Raising a lower bound for paired electrons, one operator at a time: 10 electrons in 8 orbitals of methanethiol

Methanethiol (CH₄S, SMILES CS). Bond lengths in Å: C–S 1.82; C–H3 1.09; S–H6 1.33. We keep 10 electrons in 8 localized RHF/6-31G orbitals, and freeze the other 16. Filled in the mean field: 1 = σ(S–H6), 2 = σ(C–H3), 3 = σ(C–S), 4 = sp(S), 5 = p(S). Empty: 6 = σ*(C–S), 7 = σ*(S–H6), 8 = σ*(C–H3).

We keep only the states in which every orbital is empty or holds a pair (seniority zero), so that each orbital is a pseudospin. Let b_p remove the pair from orbital p, and n_p = b_p†b_p. Operators on different orbitals commute, b_p b_p = 0 and b_p b_p† = 1 − n_p. Then H = Σ ε_p n_p + Σ_(p<q) [V_pq n_p n_q + K_pq (b_p†b_q + b_q†b_p)], where ε is the energy of a pair, V the repulsion of two pairs and K the exchange integral. It is defined by these rounded values, in millihartree, and any others are zero.
ε1 = −7223, ε2 = −6194, ε3 = −7708, ε4 = −7206, ε5 = −6777, ε6 = −6289, ε7 = −5760, ε8 = −4441
V12 = 890, V13 = 1370, V14 = 1426, V15 = 1506, V16 = 1313, V17 = 1889, V18 = 871, V23 = 1489, V24 = 821, V25 = 914, V26 = 1518, V27 = 867, V28 = 2222, V34 = 1413, V35 = 1481, V36 = 1779, V37 = 1346, V38 = 1483, V45 = 1657, V46 = 1392, V47 = 1448, V48 = 819, V56 = 1419, V57 = 1479, V58 = 903, V67 = 1293, V68 = 1519, V78 = 853
K13 = 16, K14 = 23, K15 = 27, K16 = 16, K17 = 140, K23 = 17, K24 = 1, K25 = 1, K26 = 21, K27 = 1, K28 = 157, K34 = 25, K35 = 25, K36 = 130, K37 = 15, K38 = 15, K45 = 82, K46 = 43, K47 = 47, K48 = 1, K56 = 18, K57 = 19, K58 = 2, K67 = 14, K68 = 20

E₀ is the lowest energy of this H for 5 pairs. Leaving out states can only raise the energy, so a lower bound for this H is not one for the whole active space. ⟨H⟩ is linear in the moments, the expectation values of normal-ordered products. As H is real, we can take the state to be real, so that a product and its adjoint have the same moment. Minimizing ⟨H⟩ over all values of the moments that meet a chosen set of necessary conditions is a semidefinite program, and gives a lower bound (the moment or sum-of-squares hierarchy, or bootstrap).

The conditions that we impose are:
- Products of occupations have the moments of some probability distribution over determinants with 5 pairs. Any other moment has the box bounds ±0.5.
- The square O†O has ⟨O†O⟩ ≥ 0 for every real combination O of the operators in a chosen basis, so that their moment matrix ⟨A†B⟩ is positive semidefinite. The basis can hold products of b, b† and n on up to two orbitals. The matrix has a block for each change in the number of pairs: b (with nb), b† (with nb†), b†b (with 1, n and nn), bb and b†b†. A moment enters the program when it first appears in H or in a condition, so a larger basis can bring new unknowns. So we test a candidate on the known part of its matrix, leaving out the operators whose products with it are new moments.

This H is small enough to diagonalize, so we do that first. To make a trial state, we take the main kets of the exact lowest state, and optimize and round their amplitudes. This trial state, which we don't normalize, gives an upper bound. Its kets list the orbitals that hold a pair.
ψ = 200|1 2 3 4 5⟩ − 19|1 2 4 5 6⟩ − 19|2 3 4 5 7⟩ − 18|1 3 4 5 8⟩ − 5|1 2 3 5 6⟩ − 5|1 2 3 5 7⟩ − 3|1 2 3 4 6⟩ − 3|1 2 3 4 7⟩ − 2|1 3 4 5 6⟩ + 2|2 4 5 6 7⟩ + 2|1 4 5 6 8⟩ + 2|3 4 5 7 8⟩
Its energy is U ≈ −22184.360, and its correlation energy, counted from its first ket, is 43. The orbitals hold 1.98, 1.98, 1.98, 2.00, 2.00, 0.02, 0.02 and 0.02 electrons. By the gap we mean U minus the lower bound, and by a gain or loss a rise or fall of the lower bound. We also use E₀ to judge our progress and decide when to stop.

We start with these operators in the basis:
Block b: b1, b2, b3, b4, b5, b6, b7, b8
The bound is then −22351.2.

At each step we look for single operators or small groups that would rule out the current minimizer, and shortlist them, mainly by cheap estimates that use ψ. We try each candidate by solving again, and keep the one that raises the bound most per operator. Those that we show or work through are picked afterwards: the winner, and a sample that favours large gains and violations. Choices are made before rounding, and ties or very near ties are broken arbitrarily. Gains, losses and computed bounds follow from the rounded gaps, so a very small gain or loss shows as zero. Moments, matrix entries, weights and other diagnostics are each rounded from unrounded values, so they can disagree in the last digits, or show as zero when small. Numbers are computed in floating point unless they are called proved. Proved bounds are rounded outwards, and the windows between them come from the printed numbers, as do percentages. By the minimizer we mean the optimal moments, taken near their analytic centre if they aren't unique.

In tables, O combines the new operators, and perhaps some already in the basis, so that its square has a negative average at the minimizer.

Steps 1 to 13, showing only what we keep:
step | gap | add | O | ⟨O†O⟩ | in ψ | gain
1 | 166.8 | n4b5 | b5 − 0.9 n4b5 + 0.4 b4 | −0.23 | 0.17 | 54.0
2 | 112.8 | n1b5 | n4b5 − 0.9 n1b5 + 0.4 b1 | −0.23 | 0.18 | 13.1
3 | 99.7 | n3b5 | n4b5 − 0.9 n3b5 + 0.4 b3 | −0.22 | 0.18 | 15.8
4 | 83.9 | n3b4 | b4 − 0.9 n3b4 + 0.4 b3 | −0.23 | 0.18 | 16.2
5 | 67.7 | n1b4 | b4 − 0.9 n1b4 + 0.4 b1 | −0.23 | 0.18 | 14.6
6 | 53.1 | n1b3 | b3 − 0.9 n1b3 + 0.4 b1 | −0.23 | 0.18 | 11.4
7 | 41.7 | n2b3 | b3 − 0.9 n2b3 + 0.5 b2 | −0.23 | 0.27 | 10.8
8 | 30.9 | n5b4 | b4 + b5 − n4b5 − 0.9 n5b4 | −0.18 | 0.013 | 8.5
9 | 22.42 | n3b2 | b2 + b3 − n3b2 − 0.9 n2b3 | −0.16 | 0.029 | 1.93
10 | 20.49 | n1b7 | b7 − 0.7 n1b7 + 0.1 b1 | −0.010 | 0.0001 | 1.18
11 | 19.31 | n5b1 | b1 + b5 − n1b5 − 0.9 n5b1 | −0.17 | 0.022 | 1.80
12 | 17.51 | n4b1 | b1 − n4b1 + 0.9 b4 − 0.9 n1b4 | −0.17 | 0.013 | 2.54
13 | 14.97 | n3b1 | b1 + b3 − n3b1 − 0.9 n1b3 | −0.18 | 0.028 | 2.04

The dual solution is a certificate: it writes ⟨H⟩ as the bound plus nonnegative terms, such as weighted squares. A term's slack is its value in ψ, so the slacks add up to the gap and show where the bound, or ψ, falls short. In a tight certificate, an operator's square can therefore have a large weight only if the operator nearly annihilates ψ. A certificate's split into squares isn't unique, so squares that we quote in different places can come from different splits. If a square averages to −v at the minimizer, forcing it up to zero should raise the bound by about kv²/2, where k is its stiffness. A new operator often gains more than that, since it allows other squares too. One extra solve gives the stiffness of every square: 1/k = gᵀ(∇²Φ)⁻¹g, where g is the gradient of that average with respect to the independent moments, and Φ = −μ Σ log det is the interior-point solver's barrier, summed over the blocks and scalar inequalities, at the central path's point with μ = gap/200.

Step 14. The gap is 12.93. We try 31 candidates, and show 11.
Terms with most slack, taking at most one from each block: the square of b6 − 0.74 n3b5 + 0.68 b4 − 0.64 n3b4 + … with weight 251 has 7.7.
(a) The minimizer has ⟨n3n6⟩ = 0.0180 (0.001 in ψ), ⟨b3†b6⟩ = −0.139 (−0.09 in ψ; coefficient 260 in ⟨H⟩, counting every term with this moment), ⟨n3⟩ = 0.99 and ⟨n6⟩ = 0.023. For O = b6 − 0.7 n3b6 + 0.1 b3,
⟨O†O⟩ = ⟨n6⟩ + 0.49⟨n3n6⟩ + 0.01⟨n3⟩ − 1.4⟨n3n6⟩ + 0.2⟨b3†b6⟩ = 0.0230 + 0.0088 + 0.0099 − 0.0252 − 0.0278 = −0.0113, against 0.0001 in ψ.
Adding n3b6 would bring in 9 new moments, and give the enlarged matrix the lowest eigenvalue −0.0085, whose eigenvector's square has stiffness 39000, which suggests a gain of 1.4. It gains 1.22.
(b) For O = b3†b6 + 0.1 n3,
⟨O†O⟩ = [⟨n6⟩ − ⟨n3n6⟩] + 0.01⟨n3⟩ + 0.2⟨b3†b6⟩ = 0.0050 + 0.0099 − 0.0278 = −0.0129, against less than 0.0001 in ψ.
Adding n3 and b3†b6 would give eigenvalue −0.014 and stiffness 16000, so we expect 1.6. They gain 1.22.
(c) The minimizer has ⟨n3b4†b6⟩ = −0.057 (−0.024 in ψ; coefficient 0 in ⟨H⟩) and ⟨b5†b6⟩ = 0.000 (−0.015 in ψ; coefficient 36 in ⟨H⟩). For A = b3†b6†, B = b3†b5† and C = b3†b4†,
⟨A†A⟩ = 1 − ⟨n3⟩ − ⟨n6⟩ + ⟨n3n6⟩ = 0
⟨A†B⟩ = ⟨b5†b6⟩ − ⟨n3b5†b6⟩ = 0.009, ⟨B†B⟩ = 1 − ⟨n3⟩ − ⟨n5⟩ + ⟨n3n5⟩ = 0
⟨A†C⟩ = ⟨b4†b6⟩ − ⟨n3b4†b6⟩ = 0.007, ⟨B†C⟩ = ⟨b4†b5⟩ − ⟨n3b4†b5⟩ = 0.001, ⟨C†C⟩ = 1 − ⟨n3⟩ − ⟨n4⟩ + ⟨n3n4⟩ = 0
So O = A − 0.7B − 0.6C has ⟨O†O⟩ = −0.020, against 0 in ψ.
Adding b3†b4†, b3†b5† and b3†b6† would give eigenvalue −0.011 and stiffness 48000, so we expect 2.9. They gain 2.51.
Gains from other candidates: n2b1 → 0.35; n2b4 → 0.03; n4b3 → 1.06; n5b3 → 1.19; n5b7 → 0.20; n5b8 → 0.00; n6b5 → 0.56; n3b4† and n4b3† → 1.06.
We keep n3b6. The new certificate has n3b6 in the square of n3b6 − 0.59 b6 + 0.14 n3b4 + 0.14 n3b5 + …, with weight 959.

Step 15. The gap is 11.71. We try 32 candidates.
The off-diagonal moments that lower the minimizer's energy most, relative to ψ, are ⟨b3†b6⟩ = −0.116 (−0.094 in ψ; coefficient 260 in ⟨H⟩), ⟨b3†b5⟩ = −0.09 (0.00 in ψ; coefficient 50 in ⟨H⟩) and ⟨b3†b4⟩ = −0.08 (0.00 in ψ; coefficient 50 in ⟨H⟩).
As a check, we then solve for each operator not yet in block b, with these gains: n1b2 → 0.34; n1b6 → 0.05; n1b8 → 0.01; n2b1 → 0.36; n2b4 → 0.05; n2b5 → 0.37; n2b6 → 0.03; n2b7 → 0.02; n2b8 → 0.02; n3b7 → 0.01; n3b8 → 0.01; n4b2 → 0.05; n4b3 → 1.86; n4b6 → 1.62; n4b7 → 0.31; n4b8 → 0.03; n5b2 → 0.36; n5b3 → 2.24; n5b6 → 1.96; n5b7 → 0.28; n5b8 → 0.00; n6b1 → 0.05; n6b2 → 0.03; n6b3 → 0.03; n6b4 → 0.48; n6b5 → 1.56; n6b7 → 0.00; n6b8 → 0.00; n7b1 → 0.01; n7b2 → 0.00; n7b3 → 0.07; n7b4 → 0.00; n7b5 → 0.07; n7b6 → 0.00; n7b8 → 0.00; n8b1 → 0.00; n8b2 → 0.00; n8b3 → 0.16; n8b4 → 0.00; n8b5 → 0.00; n8b6 → 0.00; n8b7 → 0.00.
The best of these is also the best of our candidates. We keep n5b3. To see why n5b3 and b3 go together, note that n5b3|1 2 3 4 5⟩ = b3|1 2 3 4 5⟩. So this ket of ψ is annihilated by n5b3 − b3. Its square averages to less than 0.001 in ψ, against 1.0 for n5b3 alone. The new certificate has n5b3 in the square of n3b6 + 0.42 n5b3 − 0.37 b5 − 0.35 b3 + …, with weight 154.

Step 16. The gap is 9.47. We try 31 candidates, and show 9.
(a) The minimizer has ⟨b3†b4⟩ = −0.11 (0.00 in ψ; coefficient 50 in ⟨H⟩), ⟨n3⟩ = 0.99, ⟨n4⟩ = 1.00 and ⟨n3n4⟩ = 0.988. For O = b3 + 0.9 b4 − 0.9 n3b4 − 0.9 n4b3,
⟨O†O⟩ = ⟨n3⟩ + 0.81⟨n4⟩ + 1.62⟨n3n4⟩ + 1.8⟨b3†b4⟩ − 3.42⟨n3n4⟩ = 0.990 + 0.810 + 1.601 − 0.198 − 3.379 = −0.176, against 0.023 in ψ.
Adding n4b3 would bring in 5 new moments, and give eigenvalue −0.087 and stiffness 2300, so we expect 8.7. It gains 4.05.
(b) The minimizer has ⟨b2†b4⟩ = 0.5 (0.00 in ψ; coefficient 2 in ⟨H⟩), ⟨n2⟩ = 0.99 and ⟨n2n4⟩ = 0.99. For O = n2b4† − n4b2†,
⟨O†O⟩ = [⟨n2⟩ − ⟨n2n4⟩] + [⟨n4⟩ − ⟨n2n4⟩] − 2⟨b2†b4⟩ = 0.00 + 0.01 − 1.00 = −0.99, against 0.01 in ψ.
Adding n2b4† and n4b2† would give eigenvalue −0.50 and stiffness 2.9, so we expect 0.36. They gain 0.08. The new minimizer satisfies this square mainly by moving ⟨b2†b4⟩ from 0.5 to 0.00.
(c) The minimizer has ⟨n1b3†b4⟩ = −0.11 (0.00 in ψ; coefficient 0 in ⟨H⟩), ⟨n1⟩ = 0.99, ⟨n1n3⟩ = 0.98 and ⟨n1n4⟩ = 0.99. For O = b4†b1 + 0.9 b3†b1,
⟨O†O⟩ = [⟨n1⟩ − ⟨n1n4⟩] + 0.81[⟨n1⟩ − ⟨n1n3⟩] + 1.8⟨n1b3†b4⟩ = 0.000 + 0.008 − 0.198 = −0.190, against 0.013 in ψ.
Adding b3†b1 and b4†b1 would give eigenvalue −0.10 and stiffness 3200, so we expect 16, except that a gain can't exceed the gap. They gain 3.91.
Gains from other candidates: n2b1 → 0.37; n2b4 → 0.07; n5b2 → 0.34; b4† and n1b3† → 3.91; n1b3† and n3b4† → 3.91; b3†b4† and b3†b6† → 3.60.
We keep n4b3. Note that n4b3|1 2 3 4 5⟩ = b3|1 2 3 4 5⟩. So this ket of ψ is annihilated by n4b3 − b3. Its square averages to 0.001 in ψ, against 1.0 for n4b3 alone. The new certificate has n4b3 in the square of n3b6 + 0.94 b3 − 0.74 n4b3 − 0.21 n5b3 + …, with weight 269.

Step 17. The gap is 5.42. We try 32 candidates, and show 9.
Terms with most slack: the square of b7 + 0.63 b6 + 0.46 b3 + 0.45 n3b6 + … with weight 431 has 1.9; 0.81(0.5 + ⟨n3b2†b5⟩) has 0.40.
(a) The minimizer has ⟨n3n5b4†b6⟩ = −0.059 (−0.024 in ψ; coefficient 0 in ⟨H⟩), ⟨n3b4†b6⟩ = −0.060 (−0.02 in ψ; coefficient 0 in ⟨H⟩), ⟨n3n4⟩ = 0.99, ⟨n3n5⟩ = 0.98, ⟨n3n6⟩ = 0.005, ⟨n5n6⟩ = 0.0102, ⟨n3n5n6⟩ = 0 and ⟨n5b3†b6⟩ = −0.100. For O = n5b6 + 0.6 n3b6 + 0.1 n3b4 + 0.1 n5b3,
⟨O†O⟩ = ⟨n5n6⟩ + 0.36⟨n3n6⟩ + 0.01⟨n3n4⟩ + 0.01⟨n3n5⟩ + 1.2⟨n3n5n6⟩ + 0.2⟨n3n5b4†b6⟩ + 0.2⟨n5b3†b6⟩ + 0.12⟨n3b4†b6⟩ = 0.0317 (diagonal) − 0.0390 (cross terms) = −0.0073, against 0.0040 in ψ.
Adding n5b6 would bring in 10 new moments, and give eigenvalue −0.0084 and stiffness 15000, so we expect 0.53. It gains 0.71.
(b) The minimizer has ⟨n3b2†b5⟩ = −0.5 (0.00 in ψ; coefficient 0 in ⟨H⟩), ⟨n3b1†b2⟩ = 0.5 (0.00 in ψ; coefficient 0 in ⟨H⟩), ⟨n3⟩ = 0.99, ⟨n1n3⟩ = 0.98, ⟨n2n3⟩ = 0.98 and ⟨n3b1†b5⟩ = −0.01. For O = b2†b3 − 0.7 b1†b3 + 0.7 b5†b3,
⟨O†O⟩ = [⟨n3⟩ − ⟨n2n3⟩] + 0.49[⟨n3⟩ − ⟨n1n3⟩] + 0.49[⟨n3⟩ − ⟨n3n5⟩] − 1.4⟨n3b1†b2⟩ + 1.4⟨n3b2†b5⟩ − 0.98⟨n3b1†b5⟩ = 0.01 + 0.00 + 0.00 − 0.70 − 0.70 + 0.01 = −1.38, against 0.01 in ψ.
Adding b1†b3, b2†b3 and b5†b3 would give eigenvalue −0.69 and stiffness 6.3, so we expect 1.5. They gain 0.81.
Gains from other candidates: n2b1 → 0.37; n2b4 → 0.07; n4b2 → 0.08; n4b7 → 0.58; n5b2 → 0.34; n5b7 → 0.65; n1b2† and n3b1† → 0.41.
We keep n5b6. Note that n5b6|1 2 4 5 6⟩ = b3|1 2 3 4 5⟩. These kets have amplitudes −19 and 200 in ψ, so they cancel in n5b6 + 0.095 b3. Its square averages to 0.00072 in ψ, against 0.010 for n5b6 alone. The new certificate has n5b6 in the square of n5b6 + 0.83 n3b6 − 0.65 b6 + 0.11 b3 + …, with weight 388.

Step 18. The gap is 4.71. We try 30 candidates, and show 6.
Off the diagonal, the energy is lowered most by ⟨b4†b7⟩ = −0.051 (−0.024 in ψ; coefficient 94 in ⟨H⟩), ⟨b3†b6⟩ = −0.100 (−0.094 in ψ; coefficient 260 in ⟨H⟩) and ⟨b1†b7⟩ = −0.099 (−0.094 in ψ; coefficient 280 in ⟨H⟩).
add | lowest eigenvector of the enlarged matrix | eigenvalue −v | eigenvector's square in ψ | k | kv²/2 | gain
n2b4 | 0.7 n2b4 − 0.3 n3b2 − 0.3 b2 − 0.3 n5b4 + … | −0.30 | 0.50 | 2.0 | 0.09 | 0.17
n2b5 | 0.7 n2b5 − 0.3 n3b2 − 0.3 b2 − 0.3 n3b5 + … | −0.30 | 0.49 | 3.5 | 0.16 | 0.34
n4b7 | 0.6 b7 − 0.6 n4b7 + 0.6 n1b7 + 0.05 n1b4 + … | −0.0027 | 0.0011 | 180000 | 0.66 | 1.07
n5b7 | 0.8 n5b7 + 0.4 n1b7 + 0.4 b7 + 0.06 n5b1 + … | −0.0057 | 0.0027 | 39000 | 0.63 | 1.19
n8b7 | 0.8 n1b7 − 0.6 n8b7 + 0.3 b8 − 0.07 b7 | −0.00058 | 0.0011 | 39000 | 0.01 | 0.00
b1†b2†, b1†b7† | 0.7 b1†b2† + 0.7 b1†b7† | −0.049 | <0.0001 | 340 | 0.41 | 0.25
We keep n5b7. Note that n5b7|2 3 4 5 7⟩ = n5b1|1 2 3 4 5⟩. These kets have amplitudes −19 and 200 in ψ, so they cancel in n5b7 + 0.095 n5b1. Its square averages to 0.00062 in ψ, against 0.010 for n5b7 alone. The new certificate has n5b7 in the square of n5b7 − 0.54 b7 + 0.23 n1b7 + 0.08 n5b1 + …, with weight 2168.

Step 19. The gap is 3.52. We try 30 candidates, and show 8.
Terms with most slack: the square of n3b6 − 0.88 n5b6 − 0.63 b3 + 0.5 n1b7 + … with weight 183 has 0.7; 0.40(0.5 + ⟨n3b2†b5⟩) has 0.20; 0.31(0.5 + ⟨n3n5b2†b4⟩) has 0.16.
Off the diagonal, the energy is lowered most by ⟨b3†b6⟩ = −0.100 (−0.094 in ψ; coefficient 260 in ⟨H⟩), ⟨b1†b7⟩ = −0.099 (−0.094 in ψ; coefficient 280 in ⟨H⟩) and ⟨b2†b5⟩ = −0.5 (0.00 in ψ; coefficient 2 in ⟨H⟩).
add | eigenvector | −v | in ψ | k | kv²/2 | gain
b1†b3, b2†b3, b5†b3 | 0.7 b2†b3 + 0.5 b5†b3 − 0.5 b1†b3 | −0.70 | 0.006 | 4.1 | 1.0 | 0.53
n2b4 | 0.7 n2b4 − 0.3 n3b2 − 0.3 b2 − 0.3 n5b4 + … | −0.30 | 0.51 | 2.3 | 0.10 | 0.21
n2b5 | 0.7 n2b5 − 0.3 n3b2 − 0.3 b2 − 0.3 b5 + … | −0.30 | 0.51 | 3.2 | 0.14 | 0.28
n5b2 | 0.7 n5b2 − 0.5 b2 − 0.5 n3b2 − 0.2 n3b5 + … | −0.19 | 0.28 | 6.3 | 0.11 | 0.44
b1†, b2†, n3b5† | 0.7 b2† + 0.5 n3b5† − 0.5 b1† | −0.70 | 0.006 | 4.1 | 1.0 | 0.53
b1†, n3b2†, n3b5† | 0.7 n3b2† + 0.5 n3b5† − 0.5 b1† | −0.70 | 0.006 | 4.1 | 1.0 | 0.53
b2†, n3b1†, n3b5† | 0.7 b2† + 0.5 n3b5† − 0.5 n3b1† | −0.70 | 0.006 | 4.1 | 1.0 | 0.53
n2b5†, n5b2† | 0.7 n2b5† + 0.7 n5b2† | −0.50 | 0.004 | 4.4 | 0.55 | 0.30
We keep n5b2. Note that n5b2|1 2 3 4 5⟩ = b2|1 2 3 4 5⟩. So this ket of ψ is annihilated by n5b2 − b2. Its square averages to less than 0.001 in ψ, against 1.0 for n5b2 alone. The new certificate has n5b2 in the square of b6 − 0.8 n5b2 + 0.69 b2 − 0.67 n5b7 + …, with weight 13.

Step 20. The gap is 3.08. We try 31 candidates, and show 9.
add | eigenvector | −v | in ψ | k | kv²/2 | gain
b1†b3, b2†b3, b4†b3 | 0.7 b2†b3 + 0.5 b4†b3 − 0.5 b1†b3 | −0.70 | 0.006 | 4.7 | 1.2 | 0.60
n1b2 | 0.8 n1b2 − 0.3 b2 − 0.3 n5b2 − 0.3 n3b2 + … | −0.21 | 0.30 | 5.3 | 0.12 | 0.23
n2b1 | 0.8 n2b1 − 0.2 n4b1 − 0.2 b1 − 0.2 n5b1 + … | −0.27 | 0.42 | 3.7 | 0.13 | 0.24
n2b4 | 0.8 n2b4 − 0.2 n3b4 − 0.2 b4 − 0.2 n5b4 + … | −0.27 | 0.42 | 3.6 | 0.13 | 0.28
n4b2 | 0.8 n4b2 − 0.3 b2 − 0.3 n5b2 − 0.3 n3b2 + … | −0.21 | 0.29 | 5.1 | 0.11 | 0.30
b1†, n4b2†, n3b4† | 0.7 n4b2† + 0.5 n3b4† − 0.5 b1† | −0.70 | 0.006 | 4.8 | 1.2 | 0.58
n4b1†, n4b2†, n3b4† | 0.7 n4b2† + 0.5 n3b4† − 0.5 n4b1† | −0.70 | 0.006 | 4.8 | 1.2 | 0.58
n5b1†, n4b2†, n3b4† | 0.7 n4b2† + 0.5 n3b4† − 0.5 n5b1† | −0.70 | 0.006 | 4.8 | 1.2 | 0.58
n3b2†, n2b4† | 0.7 n2b4† + 0.7 n3b2† | −0.50 | 0.005 | 4.6 | 0.58 | 0.32
We keep n4b2.

Step 21. The gap is 2.777. We try 31 candidates, and show 8.
(a) The minimizer has ⟨b2†b7⟩ = −0.049 (0.00 in ψ; coefficient 2 in ⟨H⟩), ⟨n1⟩ = 0.990, ⟨n2⟩ = 0.992, ⟨n7⟩ = 0.012, ⟨n1n2⟩ = 0.982, ⟨n1n7⟩ = 0.002 and ⟨n1b2†b7⟩ = 0.002. For O = b1†b2† + b1†b7†,
⟨O†O⟩ = [1 − ⟨n1⟩ − ⟨n2⟩ + ⟨n1n2⟩] + [1 − ⟨n1⟩ − ⟨n7⟩ + ⟨n1n7⟩] + 2[⟨b2†b7⟩ − ⟨n1b2†b7⟩] = 0.000 + 0.000 − 0.102 = −0.102, against less than 0.001 in ψ.
Adding b1†b2† and b1†b7† would give eigenvalue −0.051 and stiffness 390, so we expect 0.51. They gain 0.287.
(b) The minimizer has ⟨b1†b2⟩ = 0.5 (0.00 in ψ; coefficient 0 in ⟨H⟩). For O = n1b2† − n2b1†,
⟨O†O⟩ = [⟨n1⟩ − ⟨n1n2⟩] + [⟨n2⟩ − ⟨n1n2⟩] − 2⟨b1†b2⟩ = 0.01 + 0.01 − 1.00 = −0.98, against 0.02 in ψ.
Adding n1b2† and n2b1† would give eigenvalue −0.49 and stiffness 5.1, so we expect 0.61. They gain 0.284.
(c) The minimizer has ⟨n3b1†b2⟩ = 0.50 (0.00 in ψ; coefficient 0 in ⟨H⟩) and ⟨n2n3⟩ = 0.98. For O = b1 − 0.9 n2b1 − 0.5 n3b2,
⟨O†O⟩ = ⟨n1⟩ + 0.81⟨n1n2⟩ + 0.25⟨n2n3⟩ − 1.8⟨n1n2⟩ − ⟨n3b1†b2⟩ = 0.99 + 0.80 + 0.25 − 1.77 − 0.50 = −0.23, against 0.26 in ψ.
Adding n2b1 would bring in 12 new moments, and give eigenvalue −0.22 and stiffness 5.3, so we expect 0.13. It gains 0.238.
Gains from other candidates: b1†b4 and b2†b4 → 0.284; n1b2 → 0.233; b1† and b2† → 0.284; b1†, n3b2† and n4b2† → 0.284; b1† and n4b2† → 0.284.
We keep n2b1.

Step 22. The gap is 2.539. We try 31 candidates, and show 10.
Terms with most slack: the square of b3 + 0.95 n5b7 + 0.84 n5b6 + 0.78 b1 + … with weight 58 has 0.7.
Off the diagonal, the energy is lowered most by ⟨b3†b6⟩ = −0.100 (−0.094 in ψ; coefficient 260 in ⟨H⟩), ⟨b1†b7⟩ = −0.099 (−0.094 in ψ; coefficient 280 in ⟨H⟩), ⟨b4†b7⟩ = −0.029 (−0.024 in ψ; coefficient 94 in ⟨H⟩) and ⟨b2†b8⟩ = −0.0907 (−0.0894 in ψ; coefficient 314 in ⟨H⟩).
add | eigenvector | −v | in ψ | k | kv²/2 | gain
b1†b4, b2†b4 | 0.7 b2†b4 − 0.7 b1†b4 | −0.081 | 0.0086 | 31 | 0.10 | 0.046
n1b2 | 0.6 n2b1 − 0.6 n1b2 − 0.2 b1 + 0.2 b2 + … | −0.068 | 0.012 | 40 | 0.092 | 0.047
n2b5 | 0.6 n5b2 + 0.6 n2b5 − 0.2 b2 − 0.2 n4b2 + … | −0.023 | 0.0046 | 82 | 0.022 | 0.019
n2b7 | 0.5 n2b7 + 0.4 b2 − 0.4 b7 − 0.4 n4b2 + … | −0.00050 | 0.00064 | 54000 | 0.007 | 0.012
n4b6 | 0.8 n4b6 + 0.3 n3b6 + 0.3 n5b6 + 0.3 b6 + … | −0.00064 | 0.00079 | 100000 | 0.020 | 0.054
n7b3 | 0.5 b7 + 0.5 n5b7 − 0.5 b3 + 0.3 n7b3 + … | −0.00046 | 0.00039 | 670000 | 0.071 | 0.094
n8b3 | 0.7 b8 + 0.5 n2b3 + 0.4 n8b3 − 0.3 b3 + … | −0.00044 | 0.00018 | 1200000 | 0.12 | 0.117
n1b2†, n2b1† | 0.7 n1b2† − 0.7 n2b1† | −0.081 | 0.0085 | 32 | 0.10 | 0.046
n3b1†, n4b2† | 0.7 n4b2† − 0.7 n3b1† | −0.081 | 0.0085 | 31 | 0.10 | 0.046
b1†b2†, b2†b8† | 0.7 b1†b2† + 0.7 b2†b8† | −0.0083 | 0.00010 | 3200 | 0.11 | 0.052
We keep n8b3.

With 22 operators added, the bound is −22186.782 and the gap is 2.422. We stop here to keep the program small.

Gains from completing one block: b†b → 2.081; b → 0.635; b† → 2.081; bb → 0.203; b†b† → 0.364.
Putting every allowed operator into the basis would leave a gap of 0.341.

To see which of the first 18 choices still matter, we take each out of the final basis in turn:
operators | gain when added | loss if removed now
n4b5 | 54.0 | 12.67
n1b5 | 13.1 | 1.77
n3b5 | 15.8 | 1.55
n3b4 | 16.2 | 1.64
n1b4 | 14.6 | 1.39
n1b3 | 11.4 | 2.41
n2b3 | 10.8 | 2.67
n5b4 | 8.5 | 8.62
n3b2 | 1.93 | 0.66
n1b7 | 1.18 | 0.152
n5b1 | 1.80 | 1.76
n4b1 | 2.54 | 3.43
n3b1 | 2.04 | 2.40
n3b6 | 1.22 | 0.202
n5b3 | 2.24 | 1.55
n4b3 | 4.05 | 3.96
n5b6 | 0.71 | 1.42
n5b7 | 1.19 | 1.23

The sum-of-squares certificate for the conditions that we chose, rounded to rational numbers and verified in exact arithmetic, proves E₀ ≥ −22186.782. These are some of its main squares:
weight | operator | slack
2467 | n1b7 − 0.66 b7 + 0.2 n5b7 − 0.06 b1 + … | 0.16
2379 | n3b6 − 0.66 b6 + 0.2 n5b6 − 0.06 b3 + … | 0.18
1713 | b8 + 0.09 b2 + 0.08 n8b3 + … | 0.23
1552 | n5b7 − 0.38 b7 + 0.1 n5b1 − 0.04 b1 + … | 0.13
767 | n5b6 − 0.26 b6 + 0.09 n5b3 + 0.04 b4 + … | 0.10
363 | b6 + 0.09 b4 + 0.09 b3 − 0.07 n5b4 + … | 0.14

With the trial state, we have proved −22186.782 ≤ E₀ ≤ −22184.359, a window of 2.423, or 5.6% of ψ's correlation energy. Our earlier diagonalization gave E₀ ≈ −22184.700, so the lower bound is off by 2.082 and the upper by 0.341.